Density-matrix conditions for a cuboctahedron in the Hubbard model

The 12 sites have one orbital each, and the 24 bonds are 1–2–3, 4–5, 6–7, 8–9–10, 11–12, 1–3, 1–4, 1–5, 2–6, 2–8, 3–9, 3–10, 4–6, 4–7, 5–10, 5–12, 6–8, 7–11, 7–12, 8–11, 9–11 and 10–12. The Hamiltonian is H = −t Σ hᵢⱼ + U Σ nᵢ↑nᵢ↓, where hᵢⱼ = Σσ (c†ᵢσ cⱼσ + h.c.) hops along a bond. Here t = −1 and U = 8, so energies are in units of |t|.

We bound E₀, the lowest energy of this finite lattice model with 12 electrons and any spin, by minimizing ⟨H⟩ under conditions that every two-electron density matrix obeys. The dual solutions are verified in interval arithmetic.

Bounds are rounded outwards (lower ones down, upper ones up, after a tiny safety margin that can shift even round values). Gaps, gains and their percentages come from the printed numbers.

The one-electron levels are −2 (five times), 0 (three times), 2 (three times) and 4, so 12 free electrons leave an open shell, with two in the three orbitals at 0. The best determinant found, which breaks spin symmetry with |n↑ − n↓| up to 0.92, gives E₀ ≤ −4.071 and a Lanczos vector of spin 0 over 853,776 determinants gives E₀ ≤ −5.624, a correlation energy of 1.553.

Averaged over spin rotations and the 48 permutations of the sites that preserve H, the one- and two-electron density matrices have 163 distinct entries, which fix ⟨H⟩ and are tied by ⟨Σnᵢ⟩ = 12 and ⟨c†c(Σnᵢ − 12)⟩ = 0. Condition D asks for ⟨A†A⟩ ≥ 0 for every combination A of products cc, which gives blocks of 78 singlet and 66 triplet pairs. Alone, it lets all 66 electron pairs take the ground state of two electrons with the one-body terms divided by 11. That energy is at least −0.3637 for a singlet and −0.3637 for a triplet, so E₀ ≥ 66×(−0.3637) = −24.0042. This puts 3.27 electrons in one orbital.

Q does the same for c†c†, and G for c†c less a constant, with 144 charge and 144 spin operators. T1 and T2 ask for ⟨A†A + AA†⟩ ≥ 0 with A made of ccc or of c†cc, in which three-electron terms cancel. Here their terms lie on at most two sites or on one of the 56 connected triples. Symmetry splits the blocks further.

conditions | largest block | seconds | E₀ ≥ | gap/correlation energy
DQ | 18 | 0.1 | −12.433 | 438%
DG | 24 | 0.3 | −8.349 | 175%
DQG | 24 | 0.5 | −8.112 | 160%
DQG + T1 | 35 | 0.7 | −7.645 | 130%
DQG + T2 terms within a bond | 24 | 0.5 | −8.089 | 159%
DQG + T2 terms on any two sites | 66 | 0.7 | −7.473 | 119%
DQG + T1 + T2 | 108 | 3.3 | −7.031 | 91%

The optima found violate the missing conditions by these lowest eigenvalues, for A with a unit vector of coefficients over distinct products of spin orbitals.

optimum | Q (singlet, triplet) | G (charge, spin) | T1 (spin ½, 3/2) | T2 (spin ½, 3/2)
D | −1.7, −0.87 | −5.4, −5.4 | −1.5, −0.54 | −4.0, −2.8
DQ | imposed | −0.68, −0.92 | −0.15, −0.085 | −0.88, −0.92
DG | −0.15, −0.024 | imposed | −0.12, −0.012 | −0.18, −0.074
DQG | imposed | imposed | −0.095, −0.014 | −0.12, −0.090
DQG + T1 | imposed | imposed | imposed | −0.051, −0.047

A most violated T2 operator at the DQG optimum has 0.1%, 76.0% and 23.9% of its weight on one, two and three sites. Of the 1.081 that T1 and T2 gain together, T1 alone brings 43% and T2 within bonds 2%. Taking one block out of DQG lowers its unrounded bound by 0.611 for G's spin block, 0.252 for D's singlets, 0.230 for Q's singlets, 0.225 for G's charge block and 0.006 for D's triplets, and by under 0.001 for Q's triplets. Some of the uncertified optimal moments compare with the symmetry-averaged trial state's as follows.

moment | DQ | DQG | all five | trial state
⟨n₁↑n₁↓⟩ | 0.038 | 0.057 | 0.067 | 0.056
⟨h₁₂⟩ | −0.672 | −0.565 | −0.561 | −0.458
⟨S₁·S₂⟩ | −0.462 | −0.170 | −0.187 | −0.185
natural occupation 5 | 1.802 | 1.635 | 1.573 | 1.368
natural occupation 6 | 0.740 | 0.833 | 0.870 | 0.991
natural occupation 7 | 0.740 | 0.833 | 0.870 | 0.991
natural occupation 8 | 0.740 | 0.833 | 0.870 | 0.991

As U varies, the first three rungs give these lower bounds.

U | best determinant | trial spin | E₀ ≤ | DQ | DG | DQG | last gap/correlation energy
−4 | −33.227 | 0 | −35.155 | −264.001 | −36.290 | −36.135 | 51%
1 | −17.105 | 0 | −17.228 | −17.950 | −17.406 | −17.364 | 111%
2 | −14.263 | 0 | −14.738 | −16.627 | −15.312 | −15.209 | 99%
4 | −8.871 | 0 | −10.572 | −14.781 | −12.157 | −11.962 | 82%
8 | −4.071 | 0 | −5.624 | −12.433 | −8.349 | −8.112 | 160%
16 | −2.006 | 0 | −2.830 | −9.745 | −4.958 | −4.777 | 236%